N-representability conditions beyond T1 and T2: one C≡C bond of ethynol with its C1–C2 bond stretched to 1.35 Å

Ethynol (C₂H₂O, SMILES C#CO, with its heavy atoms numbered from the left), with its C1–C2 bond stretched from 1.20 to 1.35 Å. It lies in the xy plane. We keep 6 electrons in 6 atom-centred combinations of RHF/cc-pVDZ orbitals, and freeze the other 16. They are 1 = sp(C1→C2), 2 = sp(C2→C1), 3 = p(C1), 4 = p(C2), 5 = pz(C1), 6 = pz(C2).

H = Σ h_pq E_pq + ½ Σ (pq|rs)(E_pq E_rs − δ_qr E_ps), where E_pq = a_p†a_q + b_p†b_q, and a and b annihilate up and down electrons. Our bounds are for this finite model, defined by these rounded integrals, with h_pq = h_qp, (pq|rs) = (qp|rs) = (rs|pq) and all others zero. All energies are in millihartree.
h11 = −2906, h22 = −2970, h33 = −2470, h44 = −2508, h55 = −2464, h66 = −2478, h12 = −605, h13 = −1, h14 = 6, h23 = 4, h24 = 2, h34 = −128, h56 = −142
(11|11) = 849, (11|22) = 561, (11|33) = 617, (11|44) = 418, (11|55) = 611, (11|66) = 416, (22|22) = 852, (22|33) = 408, (22|44) = 641, (22|55) = 407, (22|66) = 640, (33|33) = 592, (33|44) = 335, (33|55) = 528, (33|66) = 325, (44|44) = 624, (44|55) = 325, (44|66) = 558, (55|55) = 582, (55|66) = 333, (66|66) = 621
(12|12) = 12, (13|13) = 84, (14|14) = 4, (15|15) = 83, (16|16) = 4, (23|23) = 3, (24|24) = 97, (25|25) = 4, (26|26) = 96, (34|34) = 7, (35|35) = 30, (36|36) = 1, (45|45) = 1, (46|46) = 32, (56|56) = 7
(11|12) = −4, (11|13) = −1, (11|14) = −2, (11|24) = −1, (11|34) = −3, (11|56) = 1, (22|12) = −2, (22|13) = −1, (22|23) = −1, (22|24) = −2, (22|34) = −4, (22|56) = −1, (33|12) = −11, (33|13) = −1, (33|14) = −1, (33|24) = −1, (33|34) = −9, (33|56) = −6, (44|12) = −7, (44|23) = −1, (44|34) = −11, (44|56) = −9, (55|12) = −10, (55|13) = −1, (55|14) = −1, (55|24) = −1, (55|34) = −9, (55|56) = −6, (66|12) = −8, (66|23) = −1, (66|24) = −1, (66|34) = −10, (66|56) = −9
(12|34) = 6, (12|56) = 6, (13|14) = 8, (13|23) = 5, (13|24) = 27, (14|23) = 3, (14|24) = 7, (15|16) = 8, (15|25) = 5, (15|26) = 27, (16|25) = 3, (16|26) = 7, (23|24) = 7, (25|26) = 8, (34|56) = 5, (35|46) = 4, (36|45) = 1

We want a narrow window on the energy E of the lowest singlet. What should we reach for if even the three-index conditions T1 and T2 aren't enough? The variational 2-RDM (two-electron reduced density matrix) lower bound, or bootstrap, is a semidefinite program. Its unknowns are the one- and two-body moments (expectation values), and it minimizes ⟨H⟩ under conditions that the true state meets. The moments that it finds, the minimizer, need not be those of any state. They can be taken real, and averaged over spin rotations and the changes of orbitals' signs that leave H unchanged. We start with the sum rules ⟨N⟩ = 6, ⟨E_pq N⟩ = 6⟨E_pq⟩ and ⟨S²⟩ = 0, and with ⟨O†O⟩ ≥ 0 for every O that removes two electrons (the P condition), adds two (Q) or moves one (G). Once we have added the three-index conditions, we set a target for the gap. At each step we try several further conditions, and keep the cheapest that meets the target, or else the cheapest that gains at least two thirds as much as the best.

For orbital 1, say, α1 = a1†a1, β1 = b1†b1, α1′ = 1 − α1, S1 is its spin, and s1 projects on single occupation. A configuration lists the number of electrons in each orbital. The upper bound comes from a trial state, here the lowest singlet eigenvector, at −10560.001. Its main configurations, with their weights rounded down, are 111111 23.0%, 021111 9.6%, 201111 8.4%, 111120 7.6%, 112011 6.2%, 110211 5.1%. Numbers are computed in floating point unless they are called proved. Proved bounds are rounded outwards. Unproved energies and gains can be off by 1 in their last digit, as we round them so that they add up. Working uses the printed numbers, an expectation value given without working uses the unrounded moments, and a 0 may be a small number rounded.

P, Q and G give −10565.107, which leaves a gap of 5.106. We show a few of the moments, rounded, in units of 10⁻⁴. We mostly pick ones that differ a lot from the trial state's, or that a test below depends on.
moment | meaning | trial state | minimizer
s2 | sp(C2→C1) singly occupied | 5461 | 5508
S3·S5 | spin correlation of p(C1) and pz(C1) | 342 | 429
S3·S6 | spin correlation of p(C1) and pz(C2) | −384 | −510
S4·S5 | spin correlation of p(C2) and pz(C1) | −384 | −510
S4·S6 | spin correlation of p(C2) and pz(C2) | 342 | 428
E51² | a pair from sp(C1→C2) to pz(C1) | −135 | −239
E62² | a pair from sp(C2→C1) to pz(C2) | −132 | −242
Against the trial state, the minimizer changes the terms of H that move no electrons by −12.12. Among the others, it saves most on moving a pair from sp(C2→C1) to pz(C2) (−1.05), then a pair from sp(C1→C2) to pz(C1) (−0.86), then a pair from sp(C2→C1) to p(C2) (−0.84).

Erdahl's T1 condition is ⟨O†O + OO†⟩ ≥ 0 for any sum O of products of three annihilators. The three-body terms cancel. T2 is like T1, but for products of a creator followed by two annihilators. The negative eigenvalues of the whole T1 matrix, over spin orbitals, add up to −640 in those units, with most weight on products of the orbitals 112 (5%), 122 (5%), 456 (5%) and 124 (5%). Those of T2 add up to −3019, led by 6†12 (2%), 5†12 (2%), 3†12 (2%) and 4†12 (2%).

To find the numbered tests, we scan thousands of simple inequalities at the minimizer, and pick a few that it breaks, favouring short ones with a large estimated gain.

(1) This tests the amplitude for moving a pair from sp(C2→C1) to pz(C2) with the T1 operators u = a1a2b2, v = a1a4b4 and w = a1a6b6, writing (u,v) for ⟨u†v + vu†⟩.
(u,u) = ⟨α1α2β2 + α1′α2′β2′⟩ = ⟨1 − α1 − α2 − β2 + α1α2 + α1β2 + α2β2⟩ = 10000 − 4762 − 5238 − 5238 + 14 + 2741 + 2484 = 1
(v,v) = ⟨α1α4β4 + α1′α4′β4′⟩ = ⟨1 − α1 − α4 − β4 + α1α4 + α1β4 + α4β4⟩ = 10000 − 4762 − 4946 − 4946 + 2365 + 2573 + 1746 = 2030
(w,w) = ⟨α1α6β6 + α1′α6′β6′⟩ = ⟨1 − α1 − α6 − β6 + α1α6 + α1β6 + α6β6⟩ = 10000 − 4762 − 4516 − 4516 + 2169 + 2361 + 1381 = 2117
(u,v) = ⟨a4†b4†b2a2⟩ = −109
(u,w) = ⟨a6†b6†b2a2⟩ = −121
(v,w) = ⟨a6†b6†b4a4⟩ = −12
For O = 20u + v + w, (O,O) = 400(1) + 2030 + 2117 + 40(−109) + 40(−121) + 2(−12) = −4677, which is impossible. The trial state gives 2177.

T2′ extends T2 by letting each of its two squares add its own single annihilators, on any of the same orbitals, to O.
Adding all of T1, which costs 2695, leaves 3.149. Adding all of T2′ as well, which costs 30201, leaves 0.826.

Step 1. Together they give −10560.827, which leaves a gap of 0.826. We set a target of 0.1.
moment | meaning | trial state | minimizer
s6 | pz(C2) singly occupied | 6228 | 6251
S3·S6 | spin correlation of p(C1) and pz(C2) | −384 | −400
S4·S5 | spin correlation of p(C2) and pz(C1) | −384 | −400
E21E65 | electrons from sp(C1→C2) to sp(C2→C1) and from pz(C1) to pz(C2) | 8261 | 8226
E43E65 | electrons from p(C1) to p(C2) and from pz(C1) to pz(C2) | 7037 | 6950
Against the trial state, the minimizer changes the terms of H that move no electrons by −2.39. Among the others, it saves most on moving two electrons from p(C1) and pz(C1) to p(C2) and pz(C2) (−0.07), then two electrons from sp(C1→C2) and pz(C1) to sp(C2→C1) and pz(C2) (−0.03), then a pair from sp(C2→C1) to pz(C2) (−0.03).

We can ask that a few orbitals have a positive reduced density matrix, with only the electron numbers and spins that the other orbitals can complete. Its higher moments are new unknowns, shared with any other condition on those orbitals. Three-positivity is ⟨O†O⟩ ≥ 0 for every O with terms of degree one and three, with the three-body moments as new unknowns.
A condition's cost is its number of Lagrange multipliers: one for an equation or inequality, and r(r + 1)/2 for each spin block with r rows, which makes 2034 for P, Q and G. Its least eigenvalue is that of its matrix at the current minimizer, in the moments' units, with a row for each distinct product of operators. Its gain is the rise in the bound when we add it and solve again. A density matrix has a row for each allowed state. Higher moments are chosen to make the least eigenvalue as large as possible, even where kept conditions share them.
To search for good orbitals for a type and size of condition, we find its least eigenvalue on up to 20 sets, and try those where it is lowest.
condition | cost | least eigenvalue | gain
density matrix of {1,2,6} | 105 | 0.18 | 0.000
density matrix of {1,3,4,5} | 860 | −0.13 | 0.265
density matrix of {1,3,5,6} | 860 | −0.13 | 0.251
density matrix of {2,3,4,6} | 860 | −0.13 | 0.263
density matrices of all triples | 2100 | 0.18 | 0.000
three-positivity on {2,3,4,5} | 5732 | −3.8 | 0.155
three-positivity on {1,3,4,5,6} | 21330 | −10 | 0.582
three-positivity on {2,3,4,5,6} | 21330 | −10 | 0.583
We keep three-positivity on {2,3,4,5,6}, and the gap falls to 0.243.

Step 2. The unit is now 10⁻⁵.
moment | meaning | trial state | minimizer
S1·S6 | spin correlation of sp(C1→C2) and pz(C2) | −2457 | −2476
S3·S6 | spin correlation of p(C1) and pz(C2) | −3843 | −3866
S4·S5 | spin correlation of p(C2) and pz(C1) | −3843 | −3866
E42² | a pair from sp(C2→C1) to p(C2) | −1305 | −1346
E62² | a pair from sp(C2→C1) to pz(C2) | −1323 | −1368

The Brillouin conditions are ⟨[H, E_pq]⟩ = 0, which holds in any eigenstate.
condition | cost | least eigenvalue | gain
Brillouin conditions | 15 | – | 0.000
density matrix of {1,2,6} | 105 | 2.0 | 0.000
density matrix of {1,2,3,4} | 860 | −0.23 | 0.031
density matrix of {1,2,3,5} | 860 | −0.19 | 0.108
density matrix of {1,2,5,6} | 860 | −0.22 | 0.029
three-positivity on {1,2,3,5} | 5732 | −1.7 | 0.011
three-positivity on {1,2,3,4,5} | 21330 | −11 | 0.128
three-positivity on {1,2,3,4,6} | 21330 | −11 | 0.127
three-positivity on {1,3,4,5,6} | 21330 | −0.09 | 0.001
The last addition has cut the gain of three-positivity on {1,3,4,5,6} from 0.582 to 0.001. We keep the density matrix of {1,2,3,5}, and the gap falls to 0.135.

Step 3.
moment | meaning | trial state | minimizer
S1·S4 | spin correlation of sp(C1→C2) and p(C2) | −2564 | −2585
S2·S3 | spin correlation of sp(C2→C1) and p(C1) | −2565 | −2584
S2·S5 | spin correlation of sp(C2→C1) and pz(C1) | −2457 | −2474
E42² | a pair from sp(C2→C1) to p(C2) | −1305 | −1333
E62² | a pair from sp(C2→C1) to pz(C2) | −1323 | −1356

condition | cost | least eigenvalue | gain
density matrix of {1,2,6} | 105 | 1.7 | 0.000
density matrix of {1,2,3,4} | 860 | −0.26 | 0.025
density matrix of {1,2,5,6} | 860 | −0.22 | 0.020
density matrix of {2,4,5,6} | 860 | −0.05 | 0.032
three-positivity on {1,2,5,6} | 5732 | −0.95 | 0.005
three-positivity on {1,2,3,4,5} | 21330 | −6.1 | 0.033
three-positivity on {1,2,3,4,6} | 21330 | −6.3 | 0.034
We keep the density matrix of {2,4,5,6}, and the gap falls to 0.103.

Step 4.
moment | meaning | trial state | minimizer
S1·S4 | spin correlation of sp(C1→C2) and p(C2) | −2564 | −2584
S2·S3 | spin correlation of sp(C2→C1) and p(C1) | −2565 | −2583
S2·S5 | spin correlation of sp(C2→C1) and pz(C1) | −2457 | −2475
E42² | a pair from sp(C2→C1) to p(C2) | −1305 | −1340
E62² | a pair from sp(C2→C1) to pz(C2) | −1323 | −1346
Against the trial state, the minimizer changes the terms of H that move no electrons by −0.368. Among the others, it saves most on moving a pair from sp(C2→C1) to p(C2) (−0.034), then a pair from sp(C2→C1) to pz(C2) (−0.022), then a pair from sp(C1→C2) to pz(C1) (−0.015).

condition | cost | least eigenvalue | gain
density matrix of {1,2,6} | 105 | 1.8 | 0.000
density matrix of {1,2,3,4} | 860 | −0.30 | 0.033
density matrix of {1,2,4,6} | 860 | −0.04 | 0.013
density matrix of {1,2,5,6} | 860 | −0.21 | 0.016
three-positivity on {1,2,3,4} | 5732 | −0.69 | 0.016
three-positivity on {1,2,3,4,5} | 21330 | −7.2 | 0.035
three-positivity on {1,2,3,4,6} | 21330 | −7.1 | 0.034
The last addition has raised the gain of the density matrix of {1,2,3,4} from 0.025 to 0.033. We keep the density matrix of {1,2,3,4}, and the gap falls to 0.070.

These four additions cost 23910, and meet the target. Leaving out each addition in turn would lose 0.407, 0.102, 0.040 and 0.033. With our additions but without T2′, the gap would be 0.122.

For the conditions that we kept, the Lagrange multipliers write H as a constant plus terms with nonnegative expectation values (a sum-of-squares certificate, too long to print). Rounding them and the trial state, checking in exact arithmetic and rounding the result outwards proves −10560.072 ≤ E ≤ −10560.000.
Evaluating the certificate in the trial state shows where the remaining gap is, rounded so as to add up: 0.002 in Q, 0.027 in all of T2′, 0.031 in three-positivity on {2,3,4,5,6}, 0.002 in the density matrix of {1,2,3,5}, 0.006 in the density matrix of {2,4,5,6} and 0.002 in the density matrix of {1,2,3,4}. The other conditions have under 0.001 each.